A one-dimensional mixture of three Bose gases and one Fermi gas with contact repulsion

Spinless particles fill an infinite line, with ħ = 1, total density 1 and pair potentials λc δ(x − x′). We bound the ground-state energy per particle, E, at λ = 0.02, 0.2, 0.5 and 2.

Species | Density | Mass | c with A | c with B | c with C | c with D
A (boson) | 0.1 | 1 | 8 | 4 | 5 | 3
B (boson) | 0.5 | 1 | 4 | 6 | 3 | 0
C (boson) | 0.3 | 1 | 5 | 3 | 6 | 3
D (fermion) | 0.1 | 1 | 3 | 0 | 3 | –

Bounds on E and e(γ) are rounded outwards (lower ones down, upper ones up). Gaps come from the printed numbers.

A Lieb–Liniger gas of density n, inverse mass μ and coupling g has the energy density μn³e(γ)/2, with γ = g/(μn). Here e rises from γ at weak coupling to π²/3, and is enclosed from its integral equation, at the unrounded γ. The lowest state of any symmetry is bosonic, so this is a lower bound for any set of species that share μ and g. Split H into such pieces, where the μ's of those that hold a species add to at most its 1/mass, and the g's of those that hold a pair to at most its λc. The pieces' energies add to a lower bound. Like fermions never meet, so their coupling counts as ∞.

λ | Piece | n | μ | g | γ | e(γ) ≥ | Energy
0.02 | ABC | 0.9 | 0.39 | 0.04 | 0.114 | 0.098473 | 0.013998
0.02 | ACD | 0.5 | 0.33 | 0.06 | 0.364 | 0.27907 | 0.005756
0.02 | AB | 0.6 | 0.257 | 0.04 | 0.259 | 0.20766 | 0.005764
0.02 | BC | 0.8 | 0.22 | 0.02 | 0.114 | 0.098214 | 0.005531
0.02 | A | 0.1 | 0.023 | 0.02 | 8.70 | 2.2092 | 0.000025
0.02 | B | 0.5 | 0.133 | 0.02 | 0.301 | 0.23657 | 0.001966
0.02 | D | 0.1 | 0.67 | ∞ | ∞ | 3.2898 | 0.001102
So E ≥ 0.03414.
0.2 | ABC | 0.9 | 0.58 | 0.6 | 1.15 | 0.7101 | 0.1501
0.2 | ACD | 0.5 | 0.28 | 0.4 | 2.86 | 1.313 | 0.0230
0.2 | AB | 0.6 | 0.14 | 0.2 | 2.38 | 1.175 | 0.0178
0.2 | CD | 0.4 | 0.14 | 0.2 | 3.57 | 1.491 | 0.0067
0.2 | B | 0.5 | 0.28 | 0.4 | 2.86 | 1.313 | 0.0230
0.2 | D | 0.1 | 0.58 | ∞ | ∞ | 3.289 | 0.0010
So E ≥ 0.221. Unused coupling: AA 0.4, AD 0.2.
0.5 | ABC | 0.9 | 0.63 | 1.5 | 2.65 | 1.254 | 0.2880
0.5 | ACD | 0.5 | 0.25 | 1 | 8.00 | 2.146 | 0.0335
0.5 | AB | 0.6 | 0.12 | 0.5 | 6.94 | 2.036 | 0.0264
0.5 | CD | 0.4 | 0.12 | 0.5 | 10.4 | 2.339 | 0.0090
0.5 | B | 0.5 | 0.25 | 1 | 8.00 | 2.146 | 0.0335
0.5 | D | 0.1 | 0.63 | ∞ | ∞ | 3.289 | 0.0010
So E ≥ 0.391. Unused coupling: AA 1, AD 0.5.
2 | ABC | 0.9 | 0.98 | 6 | 6.80 | 2.019 | 0.7212
2 | AB | 0.6 | 0.019 | 2 | 175 | 3.216 | 0.0066
2 | CD | 0.4 | 0.019 | 6 | 789 | 3.273 | 0.0020
2 | A | 0.1 | 0.001 | 8 | 80000 | 3.288 | 2×10⁻⁶
2 | B | 0.5 | 0.001 | 4 | 8000 | 3.288 | 0.0002
2 | D | 0.1 | 0.981 | ∞ | ∞ | 3.289 | 0.0016
So E ≥ 0.731. Unused coupling: AC 4, AD 6.

From above, a group of species shares one Lieb–Liniger wavefunction, with μ averaged over its particles and g over its pairs. Groups that overlap are independent, and add the mean field λc n n′ for each two of their species. Separate domains divide the line; n is then the density inside one, and its energy is weighted by its share.

λ | Group | Domain (share) | n | μ | g | γ | e(γ) ≤ | Energy
0.02 | AC | 1 (1) | 0.4 | 1 | 0.115 | 0.288 | 0.22742 | 0.007277
0.02 | B | 1 (1) | 0.5 | 1 | 0.12 | 0.240 | 0.19382 | 0.012114
0.02 | D | 1 (1) | 0.1 | 1 | ∞ | ∞ | 3.2899 | 0.001645
Mean field adds 0.015400, so E ≤ 0.03644.
0.2 | ABC | 1 (1) | 0.9 | 1 | 124/135 | 1.02 | 0.6493 | 0.2367
0.2 | D | 1 (1) | 0.1 | 1 | ∞ | ∞ | 3.290 | 0.0016
Mean field adds 0.0240, so E ≤ 0.263.
0.5 | ABC | 1 (1) | 0.9 | 1 | 62/27 | 2.55 | 1.2272 | 0.4473
0.5 | D | 1 (1) | 0.1 | 1 | ∞ | ∞ | 3.2899 | 0.0016
Mean field adds 0.0600, so E ≤ 0.509.
2 | AC | 1 (0.44) | 10/11 | 1 | 11.5 | 12.7 | 2.469 | 0.4081
2 | B | 2 (0.56) | 25/28 | 1 | 12 | 13.4 | 2.507 | 0.4996
2 | D | 2 (0.56) | 5/28 | 1 | ∞ | ∞ | 3.290 | 0.0052
So E ≤ 0.913.

Method | λ = 0.02 | λ = 0.2 | λ = 0.5 | λ = 2
E ≥, pieces of one species (0.03 s per λ) | 0.01829 | 0.098 | 0.154 | 0.218
E ≥, pieces of up to two species (0.08 s) | 0.03078 | 0.192 | 0.331 | 0.558
E ≥, pieces of up to three species (0.1 s) | 0.03414 | 0.221 | 0.391 | 0.731
E ≥, pieces of up to four species (0.1 s) | 0.03414 | 0.221 | 0.391 | 0.731
E ≤, all independent | 0.03670 | 0.283 | 0.615 | 2.059
E ≤, one group | 1.64494 | 1.645 | 1.645 | 1.645
E ≤, all apart | 0.08085 | 0.431 | 0.745 | 1.262
E ≤, best grouping | 0.03644 | 0.263 | 0.509 | 0.913
best gap/upper bound | 6.3% | 16% | 23% | 20%